Finite-size gap criteria for a 5-state chain with a matrix-product ground state

On an infinite chain with the states |0⟩, |1⟩, |2⟩, |3⟩, |4⟩, Ω has amplitudes ⋯A(s₁)A(s₂)⋯, where
A(0) = [[0,0,0], [0,1,0], [0,0,2]]
A(1) = [[0,2,0], [0,0,1], [2,0,0]]
A(2) = [[0,0,0], [1,0,0], [0,−2,0]]
A(3) = [[1,0,0], [0,2,0], [0,0,1]]
A(4) = [[0,2,0], [0,0,0], [−2,0,0]]
In H = Σhᵢ, each h projects 2 adjacent sites on the kernel of their density matrix in Ω. Bound the bulk gap Δ.

All bounds are rounded outwards (lower ones down, upper ones up). The percentage width comes from the printed bounds.

The entries of A(s₁)A(s₂) give the 2-site states that occur in Ω:
(1,1): 2|12⟩ + |33⟩ + 2|42⟩
(1,2): 2|10⟩ + 4|13⟩ + 2|31⟩ + 2|34⟩ + 2|40⟩ + 4|43⟩
(1,3): 2|11⟩ + 2|41⟩
(2,1): |02⟩ + 2|11⟩ − 2|14⟩ + |23⟩ + 2|32⟩
(2,2): |00⟩ + 2|03⟩ − 2|12⟩ + 2|21⟩ + 2|24⟩ + 2|30⟩ + 4|33⟩
(2,3): |01⟩ + 2|10⟩ + |13⟩ + 2|31⟩
(3,1): 4|01⟩ − 4|04⟩ + 2|13⟩ − 2|22⟩ + 2|31⟩ − 2|34⟩ − 2|43⟩
(3,2): −4|02⟩ + 4|11⟩ + 4|14⟩ − 2|20⟩ − 4|23⟩ − 2|32⟩ − 4|41⟩ − 4|44⟩
(3,3): 4|00⟩ + 2|03⟩ − 2|21⟩ + 2|30⟩ + |33⟩
They span 9 of 25 dimensions. Products of length 2 span all 3×3 matrices and 3 sites have exactly 9 zero-energy states. So on any longer stretch those differ only by their end indices, and Ω is the infinite chain's only one. The range of h is the orthogonal complement, spanned by these vectors:
|03⟩ − |30⟩; |12⟩ + |24⟩ − |42⟩; |03⟩ + |12⟩ + |21⟩ − |24⟩ − |42⟩; |03⟩ + |21⟩ + |24⟩ + |30⟩ − 2|33⟩ + |42⟩; 2|00⟩ − 2|03⟩ + |21⟩ + |24⟩ − |30⟩
|01⟩ − |13⟩ + |43⟩; |10⟩ − |22⟩ − |31⟩; |22⟩ − |34⟩ + |40⟩; |34⟩ + |40⟩ − |43⟩; |04⟩ − |10⟩ − |22⟩ + |31⟩; |01⟩ + |04⟩ + |13⟩ − |31⟩ − |40⟩
|02⟩ − |23⟩; |14⟩ + |20⟩ + |32⟩; |02⟩ + |14⟩ + |23⟩ − |44⟩; |14⟩ − |20⟩ + |32⟩ + |44⟩; |02⟩ + |11⟩ + |14⟩ + |20⟩ + |23⟩ − |32⟩ − |41⟩ + |44⟩

H² is H plus anticommutators, and only those of overlapping terms can be negative. Projectors obey {h₁,h₂} ≥ −c(h₁ + h₂), where c² is the largest eigenvalue x < 1 of h₁h₂. Its distinct blocks with such an x above 0:
On the 41 states connected to |000⟩ h₁ and h₂ have ranks 26 and 26; x = 0.902
On the 42 states connected to |001⟩ h₁ and h₂ have ranks 27 and 27; x = 0.769
On the 42 states connected to |002⟩ h₁ and h₂ have ranks 27 and 27; x = 0.638
So c ≤ 0.95: H² ≥ (1 − 2c)H has coefficient −0.9 and fails.

Finite-size criteria. Let εₘ be the least nonzero level of m consecutive terms. Here ε₃ ≥ 0.0770, so for weights wⱼ the translates of (Σwⱼhⱼ)² sum to at least ε₃(Σwⱼ)²H/3, by Cauchy–Schwarz. That sum counts the products of terms n apart with weight qₙ = Σwⱼwⱼ₊ₙ. Compared with q₁H², it lacks only products of commuting terms, which are ≥ 0, and h² = h bounds its excess.
Knabe's flat weights: w = (1, 1, 1), q = (3, 2, 1), so 2H² + H ≥ (3²/3)·0.0770H, which is empty unless ε₃ > 1/3.
Gosset and Mozgunov's j(m + 1 − j): w = (3, 4, 3), q = (34, 24, 9), so 24H² + 10H ≥ (10²/3)·0.0770H, which is empty unless ε₃ > 3/10.

The transfer map E(X) = ΣA(s)XA(s)ᵀ is [[1,8,0], [1,5,1], [8,4,5]] on X₁₁,X₂₂,X₃₃ and [[2,2,0], [−2,4,2], [0,0,1]] on X₁₂,X₂₃,X₃₁ (likewise transposed). From (x − 1)²(x − 9)(x² − 2x + 5)(x² − 6x + 12)² = 0 its top eigenvalue is λ = 9, with left eigenvector L = diag(3, 8, 2) and right R = diag(1, 1, 3). The next in modulus is 3.46e^(±0.17πi), so the correlation length is 1.05.

One site has density matrix [[32,0,0,28,0], [0,44,0,0,4], [0,0,16,0,0], [28,0,0,41,0], [0,4,0,0,20]]/153. A single mode Σₓe^(ikx)(Oₓ − ⟨O⟩)Ω is orthogonal to Ω, so Δ is at most its energy f/S, where f and S are the Fourier sums over all x of ⟨O₀†HOₓ⟩ and of the connected Cₓ = ⟨O₀†Oₓ⟩. Cₓ and S come from unrounded values. The 9 best distinct bounds from the |s⟩⟨t|, with k the best multiple of π/2 or π/3 for each O:
O | ⟨O⟩ | C₀, C₁, C₂ | f | k | S | Δ ≤
|0⟩⟨0| | 32/153 | 0.165, 248/7803, 0.00854 | 0.1885 − 0.002668 cos k | 0 | 0.2447 | 0.760
|0⟩⟨1| | 0 | 44/153, 16/459, 0.0129 | 0.33707 − 0.055494 cos k | 0 | 0.38948 | 0.723
|1⟩⟨0| | 0 | 32/153, 16/459, 0.0129 | 0.1544 − 0.06063 cos k | 0 | 0.3110 | 0.302
|1⟩⟨1| | 44/153 | 0.205, −0.0101, −0.00104 | 0.2182 − 0.08015 cos k | 0 | 0.1837 | 0.752
|1⟩⟨2| | 0 | 16/153, −32/1377, −64/12393 | 0.07792 − 0.02935 cos k | π/2 | 0.1149 | 0.679
|1⟩⟨3| | 0 | 41/153, 80/1377, 0.0178 | 0.1915 − 0.07858 cos k | 0 | 281/663 | 0.267
|1⟩⟨4| | 4/153 | 0.130, −0.0239, −0.00327 | 0.1040 − 0.03662 cos k | π/2 | 0.1373 | 0.758
|3⟩⟨1| | 0 | 44/153, 80/1377, 0.0178 | 0.3243 − 0.005224 cos k | 0 | 98/221 | 0.720
|4⟩⟨3| | 0 | 41/153, 32/1377, 56/12393 | 0.2924 − 0.03387 cos k | 0 | 635/1989 | 0.810
Optimizing a plane wave of one tensor B that replaces the A's on 1, 2, 3 sites (36, 180, 900 parameters, 5 s) gives Δ ≤ 0.114, 0.101, 0.0980 at k = 0.

The lower bounds from each length follow, but no length makes a finite-size criterion positive. A semidefinite program also finds a γ for which H² − γH splits into positive m-term pieces and positive distant products, so Δ ≥ γ.
m | largest matrix | εₘ ≥ | unknowns in the program | γ | seconds
2 | 42 | 0.0501 | 51 | fails (≈ −0.47) | 0.04
3 | 209 | 0.0770 | 2301 | 0.0409 | 5

So 0.0409 ≤ Δ ≤ 0.0980, a width of 58% of the upper bound.